The magnetization curve of the spin-1 Heisenberg ladder with unequal diagonals

Each cell n ∈ ℤ has spins aₙ and bₙ of length 1 (ħ = 1), and

H = H₀ − h Sᶻ_total, with H₀ = Σₙ [aₙ·aₙ₊₁ + bₙ·bₙ₊₁ + 0.5 aₙ·bₙ + 0.25 aₙ·bₙ₊₁ + 0.75 bₙ·aₙ₊₁].

Bound M, the ground state's Sᶻ per cell, for h ≥ 0.

Bounds on energies, M and h are rounded outwards (lower ones down, upper ones up). Widths come from the printed bounds.

Let e(h) be the ground-state energy per cell. At h = 4, the translates of

K = 0.4 a₁·a₂ + 0.6 a₂·a₃ + b₁·b₂ + 0.2 a₁·b₁ + 0.3 a₂·b₂ + 0.25 a₁·b₂ + 0.5 b₁·a₂ + 0.25 b₂·a₃ − 0.8 aᶻ₁ − 2.2 aᶻ₂ − aᶻ₃ − 2 bᶻ₁ − 2 bᶻ₂

add up to H. The lowest sectors of K begin at −5.285 for total Sᶻ = 1 (45 states), −5.616 for 2 (30), −5.7014 for 3 (15) and −5.376 for 4 (5). So e(4) ≥ −5.702.

Below, L ≤ e comes in the same way from clusters of up to six spins, with the best added operator that cancels between translates. These are separate certificates, which are not printed, and L(4) = −5.53 improves on the bound from K. A matrix-product state with ⟨H₀⟩ ≤ ε and magnetization m (both rounded safely) gives e ≤ U = ε − hm, rounded up. Reversing all spins shows that M ≥ 0 for h > 0. A ground state at h is a trial state at h′, so (h′ − h)M ≤ U(h) − L(h′), and the best h′ on each side gives the last column. A cluster certificate proves M = 2 for h > 6.001.

h | ε | m | U | L | proved M
0 | −3.1896 | 0 | −3.1896 | −3.372 | within ±0.27
0.5 | −3.1619 | 0.0997 | −3.2117 | −3.385 | 0 to 0.40
1 | −3.059 | 0.2359 | −3.2949 | −3.45 | 0 to 0.56
1.5 | −2.8741 | 0.3836 | −3.4495 | −3.604 | 0.06 to 0.72
2 | −2.6047 | 0.5374 | −3.6795 | −3.846 | 0.22 to 0.86
2.5 | −2.2483 | 0.6958 | −3.9878 | −4.168 | 0.38 to 1.03
3 | −1.8019 | 0.858 | −4.3759 | −4.537 | 0.52 to 1.16
3.5 | −1.2631 | 1.0238 | −4.8464 | −5.021 | 0.67 to 1.34
4 | −0.6299 | 1.1926 | −5.4003 | −5.53 | 0.86 to 1.46
4.5 | 0.1016 | 1.3647 | −6.0395 | −6.186 | 1.01 to 1.63
5 | 0.943 | 1.5418 | −6.766 | −6.853 | 1.23 to 1.74
5.5 | 1.9189 | 1.7275 | −7.5823 | −7.667 | 1.45 to 1.84
6 | 3.50001 | 2 | −8.49999 | −8.50001 | 1.66 to 2
6.5 | 3.5 | 2 | −9.5 | −9.5 | 2

The trial magnetization rises at every step of this grid until it saturates.

At h = 3, the rows 2 and 4 give (−3.846 + 4.3759)/1 ≤ M ≤ (−4.3759 + 5.53)/1. That interval depends on the cluster (a run of sites in the order a₁, b₁, a₂, …) as follows. The row a₁…a₃ beats the −5.702 of K on the same cluster, because K has only simple weights and no other added operator.

best of up to three clusters of each length, by the sum of both L | L(2) | L(4) | M(3) | width, as a part of saturation | time
a₁…b₂ | −4.396 | −5.838 | 0 to 1.47 | 74% | 0.1 s
a₁…a₃ | −4.1 | −5.685 | 0.27 to 1.31 | 52% | 0.3 s
first table (up to 6 spins) | −3.846 | −5.53 | 0.52 to 1.16 | 32% | 2 s

The rounded table can't prove an exactly flat plateau, but it limits how wide one can be. A state of magnetization M has ⟨H₀⟩ ≥ L + hM for every row of the first table. To be a ground state it must lie at or below every trial energy, which is possible only between the fields listed here for chosen values of M.

M | ⟨H₀⟩ ≥ | lowest h | highest h
0 | −3.372 | 0 | (−2.8741 + 3.372)/0.3836 ≤ 1.30
1 | −1.521 | (−1.521 + 2.2483)/(1 − 0.6958) ≥ 2.39 | (0.1016 + 1.521)/(1.3647 − 1) ≤ 4.45